A wire network of eight cells at flux 1/2 per square

· · 1 2 ·
· 3 4 4 5
6 6 · · ·
7 8 · · ·

Equal digits mark the unit squares of one cell, and thin wires follow the cells' outlines. With f = 1/2 flux quanta per square, bound the lowest eigenvalue λ of (−i d/ds − a)², where a is the vector potential along a wire and junctions are Kirchhoff. In a superconductor, λ sets the Little–Parks shift of Tc.

Bounds are rounded outwards (lower ones down, upper ones up). Percentages come from the printed bounds.

From the picture's lower left corner, the junctions are at A(3, 4), B(2, 3), C(3, 3), D(4, 3), E(1, 2), F(2, 2), G(4, 2), H(0, 1), I(1, 1), J(2, 1), K(1, 0). A ring of length P whose flux is δ from an integer costs at least (2πδ/P)². Share out each wire's kinetic energy among rings:

cells enclosed | wires | P | flux | level | share | share×level ≥
1 | AB AC BC | 4 | 1/2 | π²/16 | 1/5 | 0.123
2 | AC AD CD | 4 | 1/2 | π²/16 | 1/5 | 0.123
5 | DG DG′ | 4 | 1/2 | π²/16 | 1/5 | 0.123
7 | HI HK IK | 4 | 1/2 | π²/16 | 1/5 | 0.123
8 | IJ IK JK | 4 | 1/2 | π²/16 | 1/5 | 0.123
1, 4 | AB AC BF CD DG FG | 8 | 3/2 | π²/64 | 1/5 | 0.030
2, 4 | AC AD BC BF DG FG | 8 | 3/2 | π²/64 | 1/10 | 0.015
3, 4 | BC BE CD DG EF FG | 8 | 3/2 | π²/64 | 2/5 | 0.061
3, 6 | BE BF EH FJ HI IJ | 8 | 3/2 | π²/64 | 1/2 | 0.077
4, 5 | BC BF CD DG′ FG | 8 | 3/2 | π²/64 | 1/5 | 0.030
6, 7 | EF EH FJ HK IJ IK | 8 | 3/2 | π²/64 | 3/10 | 0.046
6, 8 | EF EH FJ HI IK JK | 8 | 3/2 | π²/64 | 1/5 | 0.030
1, 2, 3, 4 | AB AD BE DG EF FG | 10 | 5/2 | π²/100 | 1/10 | 0.009

No wire's shares may exceed 1 in all, and each wire collects share×level from every ring through it. The phase θ is for later.

wire | cells beside it | ℓ | θ = 2πf∫x dy | share used | cost per probability
AB | 1 | 2 | −2π | 1/2 | 0.123 + 0.030 + 0.009 = 0.162
AC | 1, 2 | 1 | −3π | 7/10 | 0.123 + 0.123 + 0.030 + 0.015 = 0.291
AD | 2 | 2 | −4π | 2/5 | 0.123 + 0.015 + 0.009 = 0.147
BC | 1, 4 | 1 | 0 | 9/10 | 0.123 + 0.015 + 0.061 + 0.030 = 0.229
BE | 3 | 2 | −π | 1 | 0.061 + 0.077 + 0.009 = 0.147
BF | 3, 4 | 1 | −2π | 1 | 0.030 + 0.015 + 0.077 + 0.030 = 0.152
CD | 2, 4 | 1 | 0 | 1 | 0.123 + 0.030 + 0.061 + 0.030 = 0.244
DG | 4, 5 | 1 | −4π | 1 | 0.123 + 0.030 + 0.015 + 0.061 + 0.009 = 0.238
DG′ | 5 | 3 | −5π | 2/5 | 0.123 + 0.030 = 0.153
EF | 3, 6 | 1 | 0 | 1 | 0.061 + 0.046 + 0.030 + 0.009 = 0.146
EH | 6 | 2 | 0 | 1 | 0.077 + 0.046 + 0.030 = 0.153
FG | 4 | 2 | 0 | 1 | 0.030 + 0.015 + 0.061 + 0.030 + 0.009 = 0.145
FJ | 6 | 1 | −2π | 1 | 0.077 + 0.046 + 0.030 = 0.153
HI | 6, 7 | 1 | 0 | 9/10 | 0.123 + 0.077 + 0.030 = 0.230
HK | 7 | 2 | 0 | 1/2 | 0.123 + 0.046 = 0.169
IJ | 6, 8 | 1 | 0 | 1 | 0.123 + 0.077 + 0.046 = 0.246
IK | 7, 8 | 1 | −π | 9/10 | 0.123 + 0.123 + 0.046 + 0.030 = 0.322
JK | 8 | 2 | −2π | 2/5 | 0.123 + 0.030 = 0.153

The cheapest wire bounds the whole, so λ ≥ 0.145, set by FG. From above, London's trial state has constant modulus. If its phase winds (0, 1, 0, 1, 1, 1, 0, 1) times around the cells, its loop currents 2πj obey Kirchhoff's equations, with lengths as resistances and winding − flux as the source:

4j₁ − j₂ − j₄ = −1/2
−j₁ + 4j₂ − j₄ = 1 − 1/2
4j₃ − j₄ − j₆ = −1/2
−j₁ − j₂ − j₃ + 6j₄ − j₅ = 1 − 1
−j₄ + 4j₅ = 1 − 1/2
−j₃ + 6j₆ − j₇ − j₈ = 1 − 1
−j₆ + 4j₇ − j₈ = −1/2
−j₆ − j₇ + 4j₈ = 1 − 1/2

Thus j ≈ (−0.1004, 0.0996, −0.1315, −0.0013, 0.1247, −0.0247, −0.1082, 0.0918), and Σj×(right side) ≈ 0.3281. Times 4π², over the total length 27, this gives λ ≤ 0.4798. The windings (0, 1, 0, 1, 0, 1, 0, 1) give the next-lowest value, 0.4996.

Solving on each wire gives an exact count. The levels below k² number Σ⌊kℓ/π⌋ plus the negative pivots of the Hermitian matrix with diagonal Σ cot kℓ and off-diagonals −Σexp(iθ)/sin kℓ.

Here every kℓ is below π, so only the pivots count.

k | pivots, A to K | count
0.5595 | 2.57, 3.68, 3.10, 2.56, 2.17, 3.46, 1.24, 1.86, 2.89, 0.337, 0.0037 | 0
0.5596 | 2.57, 3.68, 3.10, 2.55, 2.17, 3.46, 1.24, 1.86, 2.88, 0.334, −0.011 | 1

The count gives 0.31304 ≤ λ ≤ 0.31316. The rings reach 46% of that upper bound, and London's exceeds it by 53%.

The three methods at this and other fields:

flux f | rings' bound, best shares | λ | London's bound | windings
1/12 | 0.0348 | 0.0578 to 0.0579 | 0.0587 | (0, 0, 0, 0, 0, 0, 0, 0)
1/6 | 0.0821 | 0.171 to 0.172 | 0.204 | (0, 0, 0, 1, 0, 0, 0, 0)
1/4 | 0.111 | 0.191 to 0.192 | 0.204 | (0, 0, 0, 1, 0, 1, 0, 0)
1/3 | 0.0885 | 0.264 to 0.265 | 0.299 | (0, 0, 0, 1, 0, 1, 0, 0)
5/12 | 0.0660 | 0.309 to 0.310 | 0.438 | (0, 1, 0, 1, 0, 1, 0, 1)
1/2 | 0.151 | 0.31304 to 0.31316 | 0.480 | (0, 1, 0, 1, 1, 1, 0, 1)